The 2³S → 2³P oscillator strength of Ar¹⁶⁺, enclosed

Ar¹⁶⁺ has H = −½∇₁² − ½∇₂² − 18/r₁ − 18/r₂ + 1/r₁₂, in atomic units, in the continuum, with a fixed nucleus. ψ is its lowest ³S state, 2³S. ψ′ is the m = 0 member of the lowest odd ³P level, ω higher. Bound T = |⟨ψ′|z₁ + z₂|ψ⟩| and f = 2ωT², using Hylleraas trial functions φ: exponentials times polynomials in r₁, r₂ and r₁₂, integrated in interval arithmetic. Bounds are rounded outwards. Widths are taken from the printed bounds; other table entries, intermediate steps and diagnostics use unrounded values.

As an exception, the bounds on f use the printed ones on T. The table's sines and the margin on T are rounded up, Temple's L down, and the share of the total strength outwards.

Dropping the repulsion lowers every level, so the second ³S level of Ar¹⁶⁺ is above the bare 1s3s energy, β = −162(1 + 1/9) = −180. The 286-term function has the energy U = −199.1649749697 and variance 2.37×10⁻⁶, so Temple gives L = U − 2.37×10⁻⁶/19.16 ≈ −199.164975094. φ = exp(−17.5r₁ − 5r₂) − (1 ↔ 2) has E ≈ −197.4748, so by Eckart its angle to the 2³S state has tan θ ≤ τ = √((E − L)/(β − E)) = √(1.6901/17.475) ≈ 0.3110.

Likewise the second ³P level of Ar¹⁶⁺ is above the bare 1s3p energy, β = −162(1 + 1/9) = −180. The 286-term function has the energy U = −198.510853151 and variance 3.28×10⁻⁵, so Temple gives L = U − 3.28×10⁻⁵/18.51 ≈ −198.51085493. φ′ = z₂ exp(−18r₁ − 8.5r₂) − (1 ↔ 2) has E ≈ −198.494265, so by Eckart its angle to the 2³P state has tan θ′ ≤ τ′ = √((E − L)/(β − E)) = √(0.016590/18.494) ≈ 0.029951.

So ω lies in [0.6541200, 0.6541220]. Let s and s′ be the sines of the two angles, and t the trial functions' matrix element. Replacing ψ′ by φ′ costs at most s′‖(z₁ + z₂)ψ‖, which is below s′/√ω by the Thomas–Reiche–Kuhn sum rule. Replacing ψ by φ then costs s times the rest of (z₁ + z₂)φ′ among the S states, at most D = √(⟨R²⟩/3 − t²) in φ′, where R is the sum of the two position vectors. For the pair above, t = 0.176840 and D = √(0.109962/3 − 0.176840²) ≈ 0.07336. So T is within 0.0299/0.8088 + 0.297×0.07336 < 0.0589 of t cos θ cos θ′, in [0.109, 0.236].

terms | seconds | s | s′ | t | D | T | f
1/1 | 1.5 (mostly shared set-up) | 0.297 | 0.0300 | 0.17684 | 0.0734 | [0.109, 0.236] | [0.0155, 0.0729]
4/4 | 0.29 | 0.0149 | 0.0114 | 0.17434 | 0.0719 | [0.159, 0.190] | [0.0330, 0.0473]
10/10 | 0.38 | 0.00106 | 0.00474 | 0.17407 | 0.0738 | [0.168, 0.181] | [0.0369, 0.0429]
20/20 | 0.58 | 0.000457 | 0.00205 | 0.17407 | 0.0737 | [0.1715, 0.1767] | [0.0384, 0.0409]
35/35 | 0.98 | 0.000250 | 0.000983 | 0.17407 | 0.0737 | [0.1728, 0.1753] | [0.0390, 0.0403]
84/84 | 4.9 | 0.000117 | 0.000330 | 0.17407 | 0.0737 | [0.17365, 0.17449] | [0.03944, 0.03984]
165/165 | 13 | 8.09×10⁻⁵ | 0.000312 | 0.17407 | 0.0737 | [0.17367, 0.17446] | [0.03945, 0.03982]
286/286 | 40 | 8.04×10⁻⁵ | 0.000310 | 0.17407 | 0.0737 | [0.17367, 0.17446] | [0.03945, 0.03982]

The last f is 0.93% of its middle wide, with 98% of the error from the P state, which is 18.5 below its β. The line holds 1.97 to 2.00% of the total strength of 2. Without the repulsion, T would be 3/18 = 0.1667, so the repulsion multiplies it by [1.0420, 1.0468].